One electron on the bare nuclei of C₄H₄O₄ (SMILES O=C(O)/C=C\C(=O)O)

The 12 nuclei of C₄H₄O₄ are fixed by this idealized Z-matrix, in bohr and degrees:
O1
C2 O1 2.3
O3 C2 2.55 O1 123
C4 C2 2.75 O1 125 O3 −175
C5 C4 2.55 C2 125 O1 −135
C6 C5 2.8 C4 124 C2 5
O7 C6 2.3 C5 128 C4 25
O8 C6 2.55 C5 110 C4 −160
H9 O3 1.85 C2 104 O1 10
H10 C4 2.05 C2 115 O1 45
H11 C5 2.05 C4 120 C2 180
H12 O8 1.85 C6 104 C5 180
One nonrelativistic electron in ℝ³ has H = −½Δ − Σ Zᵢ/rᵢ in atomic units. We enclose the deepest levels of this ion, C₄H₄O₄⁵⁹⁺.

Bounds are rounded outwards (lower ones down, upper ones up). Percentages come from the printed numbers.

Near a nucleus Z, the other 11 attract by Φ + U₁ + U₂ + …, where the multipole Uₗ has the angular mean square (Mₗrˡ)²/(2l+1), so M₁ is the field. Its 1s level should be near e = −Z²/2 − Φ. Distances are shown rounded, but all sums use them unrounded.
O1: Φ = 6/2.3 + 8/4.26 + 6/4.48 + 6/6.64 + 6/7.63 + 8/7.19 + 8/10.1 + 1/4.26 + 1/5.14 + 1/8.35 + 1/11.0 ≈ 10.056, so e ≈ −42.056. The fields, 1.1 from C2, 0.44 from O3, 0.30 from C4, 0.15 from O7 and 7 more, combine to M₁ = 2.26; M₂ = 0.640 and M₃ = 0.228.
C2: Φ = 8/2.3 + 8/2.55 + 6/2.75 + 6/4.70 + 6/5.70 + 8/5.65 + 8/8.08 + 1/3.49 + 1/4.07 + 1/6.54 + 1/9.02 ≈ 14.329, so e ≈ −32.329. The fields, 1.5 from O1, 1.2 from O3, 0.79 from C4, 0.27 from C5 and 7 more, combine to M₁ = 0.501; M₂ = 0.812 and M₃ = 0.465.
O3: Φ = 8/4.26 + 6/2.55 + 6/4.39 + 6/5.49 + 6/5.60 + 8/5.32 + 8/7.70 + 1/1.85 + 1/5.97 + 1/7.43 + 1/8.33 ≈ 11.264, so e ≈ −43.264. The fields, 0.92 from C2, 0.44 from O1, 0.31 from C4, 0.29 from H9 and 7 more, combine to M₁ = 1.80; M₂ = 0.405 and M₃ = 0.194.
C4: Φ = 8/4.48 + 6/2.75 + 8/4.39 + 6/2.55 + 6/4.73 + 8/5.71 + 8/6.76 + 1/5.92 + 1/2.05 + 1/3.99 + 1/8.14 ≈ 13.024, so e ≈ −31.024. The fields, 0.92 from C5, 0.79 from C2, 0.41 from O3, 0.40 from O1 and 7 more, combine to M₁ = 1.52; M₂ = 0.566 and M₃ = 0.257.
C5: Φ = 8/6.64 + 6/4.70 + 8/5.49 + 6/2.55 + 6/2.8 + 8/4.59 + 8/4.38 + 1/7.17 + 1/3.99 + 1/2.05 + 1/5.94 ≈ 13.047, so e ≈ −31.047. The fields, 0.92 from C4, 0.77 from C6, 0.42 from O8, 0.38 from O7 and 7 more, combine to M₁ = 1.45; M₂ = 0.580 and M₃ = 0.243.
C6: Φ = 8/7.63 + 6/5.70 + 8/5.60 + 6/4.73 + 6/2.8 + 8/2.3 + 8/2.55 + 1/6.996 + 1/6.57 + 1/4.13 + 1/3.49 ≈ 14.382, so e ≈ −32.382. The fields, 1.5 from O7, 1.2 from O8, 0.77 from C5, 0.27 from C4 and 7 more, combine to M₁ = 0.564; M₂ = 0.813 and M₃ = 0.454.
O7: Φ = 8/7.19 + 6/5.65 + 8/5.32 + 6/5.71 + 6/4.59 + 6/2.3 + 8/4.24 + 1/6.18 + 1/7.71 + 1/6.21 + 1/4.22 ≈ 11.222, so e ≈ −43.222. The fields, 1.1 from C6, 0.45 from O8, 0.28 from C5, 0.28 from O3 and 7 more, combine to M₁ = 2.09; M₂ = 0.563 and M₃ = 0.224.
O8: Φ = 8/10.1 + 6/8.08 + 8/7.70 + 6/6.76 + 6/4.38 + 6/2.55 + 8/4.24 + 1/9.16 + 1/8.35 + 1/4.69 + 1/1.85 ≈ 10.050, so e ≈ −42.050. The fields, 0.92 from C6, 0.45 from O7, 0.31 from C5, 0.29 from H12 and 7 more, combine to M₁ = 1.95; M₂ = 0.482 and M₃ = 0.197.

Cutting space into disjoint balls and their exterior, with Neumann conditions, lowers every level. For a nucleus alone in a ball of radius d, the slopes of hydrogen's regular s and p solutions at Zd give floors, in units of Z²: O (d = 0.7) has its first two levels above −0.503×64 and −0.181×64; C (d = 0.8) has its first two levels above −0.509×36 and −0.193×36; H (d = 0.5) has no level under −3.056. In C6's ball the others attract by at most Σ Z/(distance − 0.8) ≈ 8/6.83 + 6/4.90 + 8/4.80 + 6/3.93 + 6/2 + 8/1.5 + 8/1.75 + 1/6.20 + 1/5.77 + 1/3.33 + 1/2.69, which rounds up to 19.6. The exterior's potential is harmonic, so it is lowest on some ball's surface. For each ball, here are that attraction, the floors under its first two levels, and the floor under the potential on its surface.
ball | others | first | second | surface
O1, O8 | 12.3 | −44.5 | −23.9 | −23.8
C2 | 19.5 | −37.9 | −26.5 | −27.0
O3 | 13.9 | −46.1 | −25.5 | −25.4
C4, C5 | 16.9 | −35.3 | −23.9 | −24.4
C6 | 19.6 | −38.0 | −26.6 | −27.1
O7 | 13.8 | −46.0 | −25.4 | −25.3
H9 (the worst H) | 15.7 | −18.8 | – | −17.7
So at most 8 levels lie under ρ = −27.1, set by C6's surface, and the ground energy is at least −46.1, against −1800 for the united atom.

With that count, Temple's lower bound lies about σ²/(−27.1 − e) under the energy of a trial function with variance σ². A plain 1s has σ² ≈ M₁²/Z² + 9M₂²/2Z⁴ + 45M₃²/Z⁶. The factor 1 + Σ Uₗ(1/(lZ²) + r/((l+1)Z)), over l ≤ L, cancels those multipoles and gains about 9M₁²/4Z⁴ + 15M₂²/2Z⁶ + 525M₃²/8Z⁸.
O1: σ² ≈ 2.26²/64 + 0.640²/910 + 0.228²/5825 ≈ 0.080, and with every remainder bounded it is at most 0.081, costing 0.081/15.0 = 0.0054. Polarizing gains 0.0028 + 1.2×10⁻⁵ + 2.0×10⁻⁷, and leaves σ² ≤ 0.00074, 7.7×10⁻⁵, 6.3×10⁻⁵ for L = 1, 2, 3.
C2: σ² ≈ 0.501²/36 + 0.812²/288 + 0.465²/1037 ≈ 0.0095, and with every remainder bounded it is at most 0.0098, costing 0.0098/5.23 = 0.0019. Polarizing gains 0.00044 + 0.00011 + 8.4×10⁻⁶, and leaves σ² ≤ 0.0027, 0.00028, 3.5×10⁻⁵ for L = 1, 2, 3.
O3: σ² ≈ 1.80²/64 + 0.405²/910 + 0.194²/5825 ≈ 0.051, and with every remainder bounded it is at most 0.051, costing 0.051/16.2 = 0.0031. Polarizing gains 0.0018 + 4.7×10⁻⁶ + 1.5×10⁻⁷, and leaves σ² ≤ 0.00029, 3.4×10⁻⁵, 2.6×10⁻⁵ for L = 1, 2, 3.
C4: σ² ≈ 1.52²/36 + 0.566²/288 + 0.257²/1037 ≈ 0.065, and with every remainder bounded it is at most 0.067, costing 0.067/3.92 = 0.017. Polarizing gains 0.0040 + 5.1×10⁻⁵ + 2.6×10⁻⁶, and leaves σ² ≤ 0.0015, 0.00024, 0.00015 for L = 1, 2, 3.
C5: σ² ≈ 1.45²/36 + 0.580²/288 + 0.243²/1037 ≈ 0.060, and with every remainder bounded it is at most 0.061, costing 0.061/3.95 = 0.015. Polarizing gains 0.0037 + 5.4×10⁻⁵ + 2.3×10⁻⁶, and leaves σ² ≤ 0.0015, 0.00021, 0.00013 for L = 1, 2, 3.
C6: σ² ≈ 0.564²/36 + 0.813²/288 + 0.454²/1037 ≈ 0.011, and with every remainder bounded it is at most 0.012, costing 0.012/5.28 = 0.0023. Polarizing gains 0.00055 + 0.00011 + 8.1×10⁻⁶, and leaves σ² ≤ 0.0028, 0.00029, 4.1×10⁻⁵ for L = 1, 2, 3.
O7: σ² ≈ 2.09²/64 + 0.563²/910 + 0.224²/5825 ≈ 0.069, and with every remainder bounded it is at most 0.069, costing 0.069/16.1 = 0.0043. Polarizing gains 0.0024 + 9.1×10⁻⁶ + 2.0×10⁻⁷, and leaves σ² ≤ 0.00055, 5.9×10⁻⁵, 4.6×10⁻⁵ for L = 1, 2, 3.
O8: σ² ≈ 1.95²/64 + 0.482²/910 + 0.197²/5825 ≈ 0.060, and with every remainder bounded it is at most 0.060, costing 0.060/15.0 = 0.0040. Polarizing gains 0.0021 + 6.6×10⁻⁶ + 1.5×10⁻⁷, and leaves σ² ≤ 0.00041, 4.4×10⁻⁵, 3.5×10⁻⁵ for L = 1, 2, 3.

Lehmann's method treats the 8 functions together: if (H−λ)(H−ρ) is negative on the span of m of them, m levels lie between λ and ρ. Terms between sites are bounded by Cauchy–Schwarz. This and Ritz's upper bounds take 1.3 s of interval arithmetic. The table has each level's enclosure without polarization, its widths before rounding as L grows, and the best enclosure.
level | near | L=0 | widths at L=1, 2, 3 | best | width/Φ
1 | O3 | [−43.2676, −43.2644] | 2×10⁻⁵, 2×10⁻⁶, 1×10⁻⁶ | [−43.266203, −43.266200] | 3×10⁻⁵%
2 | O7 | [−43.2261, −43.2217] | 3×10⁻⁵, 3×10⁻⁶, 2×10⁻⁶ | [−43.224191, −43.224187] | 4×10⁻⁵%
3 | O1 | [−42.0614, −42.0560] | 5×10⁻⁵, 5×10⁻⁶, 4×10⁻⁶ | [−42.058834, −42.058830] | 4×10⁻⁵%
4 | O8 | [−42.0538, −42.0498] | 3×10⁻⁵, 3×10⁻⁶, 2×10⁻⁶ | [−42.051913, −42.051910] | 3×10⁻⁵%
5 | C6 | [−32.3845, −32.3822] | 0.0005, 5×10⁻⁵, 9×10⁻⁶ | [−32.382933, −32.382923] | 7×10⁻⁵%
6 | C2 | [−32.3308, −32.3289] | 0.0005, 5×10⁻⁵, 9×10⁻⁶ | [−32.329473, −32.329463] | 7×10⁻⁵%
7 | C5 | [−31.063, −31.046] | 0.0004, 0.0001, 9×10⁻⁵ | [−31.05080, −31.05070] | 0.0008%
8 | C4 | [−31.041, −31.023] | 0.0004, 0.0001, 0.0001 | [−31.02814, −31.02803] | 0.0008%

The O levels spread over at least 1.21, from O3 up to O8. The C levels spread over at least 1.35, from C6 up to C4. To more digits C4's e is in [−31.0240051, −31.0240050], so level 8 lies between 0.00402 and 0.00414 below it. The balls' −46.1 was 6.5% too low.